Ground-state energy in 8 dimensions of matter with the softened repulsion 1/(r² + 1)^(9/2)

Identical classical particles lie in 8 dimensions at mean density 1, with the pair energy v(r) = 1/(r² + 1)^(9/2). Bound e₀, the infimum of the energy per particle e over all periodic configurations, with any cell and any number of particles in it.

Bounds are rounded outwards (lower ones down, upper ones up). Gaps come from the printed bounds, and shares of the slack are rounded so that they add up.

The potential is a mixture of Gaussians, v = ∫ exp(−τr²) dμ with dμ = τ^(7/2) exp(−τ) dτ/Γ(9/2). Each is positive and has a positive transform, so it contributes at least the larger of 0 and [(π/τ)⁴ − 1]/2. So split v at τ = π into the narrow part s and the wide part w, with ŵ(k) = ∫₀^π (π/τ)⁴ exp(−π²k²/τ) dμ. Poisson summation gives
e = b + ½ Σ n s(r) + ½ Σ m ŵ(k),
where n is the mean number of partners at distance r, m ≥ 0 is the Bragg intensity at |k| > 0 (1 for each reciprocal vector of a lattice), and transforms use exp(−2πik·x). Both sums are nonnegative, as in Onsager's argument, so e₀ ≥ b = [ŵ(0) − w(0)]/2 ≈ (14.662367 − 0.288725)/2, which rounds down to 7.186821.

Crystals, with both sums taken over all shells and their tails bounded:
crystal | first two r (n) | ½ Σ n s | first two k (m) | ½ Σ m ŵ | e, at most
E₈ | 1.414 (240), 2 (2160) | 0.02286 | 1.414 (240), 2 (2160) | 0.02784 | 7.23753
D₈* | 1.091 (16), 1.542 (368) | 0.04008 | 1.297 (112), 1.834 (1136) | 0.04365 | 7.27056
D₈ | 1.297 (112), 1.834 (1136) | 0.034695 | 1.091 (16), 1.542 (368) | 0.053340 | 7.27486
A₈* | 1.082 (18), 1.431 (72) | 0.046609 | 1.233 (72), 1.743 (756) | 0.053306 | 7.28674
A₈ | 1.233 (72), 1.743 (756) | 0.04151 | 1.082 (18), 1.431 (72) | 0.06267 | 7.29101
ℤ⁸ | 1 (16), 1.414 (112) | 0.076706 | 1 (16), 1.414 (112) | 0.108285 | 7.37182
Carried to more digits, the first has e ≤ 7.237521006.

The sums can't both be small. For any radial Schwartz function g, Σ n g(r) − Σ m ĝ(k) = ĝ(0) − g(0), so g ≤ s and ĝ ≥ −ŵ give Cohn and Kumar's bound e₀ ≥ b + [ĝ(0) − g(0)]/2. One shell, the same in r and k, satisfies this identity for every cubic in x = πr² times e⁻ˣ if x² − 9x + 15 = 0 and n = m = eˣ/((1/2)x − 1). The larger root is x = 6.791, so r = 1.4703 and n = 371.5. A cubic can thus gain at most (371.5/2)(0.0001056 + 0.0001268), which rounds up to 0.0432. With x = πr² and y = πk², the transform takes x, x², x³ times e⁻ˣ to 4 − y, 20 − 10y + y², 120 − 90y + 18y² − y³ times e⁻ʸ. So
g = (−0.0563 + 0.00114x + 0.0115x² − 0.00124x³) e⁻ˣ has
ĝ = (0.02946 − 0.00454y − 0.01082y² + 0.00124y³) e⁻ʸ.
Interval arithmetic proves both inequalities for this pair, which gains 0.04288: e₀ ≥ 7.2297.

Optimized polynomials, verified in the same way. Gaps are relative to the correlation energy, 0.1841, by which the upper bound undercuts the 7.4216 of uncorrelated particles. The shells (uncertified) are the first with a weight over 0.001 in the relaxed optimum, the cheapest n, m ≥ 0 that obey Poisson's formula to that degree. No configuration need have them.
degree | r (n) | k (m) | lower bound | gap | seconds
3 | 1.47 (372) | 1.47 (372) | 7.22999 | 4.1% | 0.06
7 | 1.425 (262), 2.075 (3546) | 1.425 (262), 2.075 (3546) | 7.23614 | 0.75% | 0.1
11 | 1.417 (245), 2.02 (2488) | 1.417 (245), 2.02 (2488) | 7.237198 | 0.18% | 0.1
19 | 1.414 (240), 2.002 (2187) | 1.414 (240), 2.002 (2187) | 7.2374969 | 0.013% | 0.2
31 | 1.414 (240), 2 (2161) | 1.414 (240), 2 (2161) | 7.237520069 | 0.00051% | 0.3
So 7.237520069 ≤ e₀ ≤ 7.237521006. Cohn, Kumar, Miller, Radchenko and Viazovska proved the E₈ lattice optimal for every Gaussian, so it is the true ground state here.

On the E₈ crystal, the slack n (s − g)/2 or m (ŵ + ĝ)/2 of the last g is shared as under 0.1% at r = 1.414, under 0.1% at r = 2, 0.2% at r = 2.449, under 0.1% at k = 1.414, 0.1% at k = 2, 0.2% at k = 2.449 and 99.5% farther out.

With the g of degree 31, Σ n (s − g) is at most twice the gap of 9.37×10⁻⁷ in any configuration at least as good as the best crystal here. For r ≤ 1.15, s − g ≥ 0.0012, so a particle averages at most 0.0016 partners there, where an ideal gas has 12. For r ≤ 1.25, s − g ≥ 0.00025, so a particle averages at most 0.0075 partners there, where an ideal gas has 24. For 1.55 ≤ r ≤ 1.75, s − g ≥ 7.6×10⁻⁶, so a particle averages at most 0.25 partners there, where an ideal gas has 222.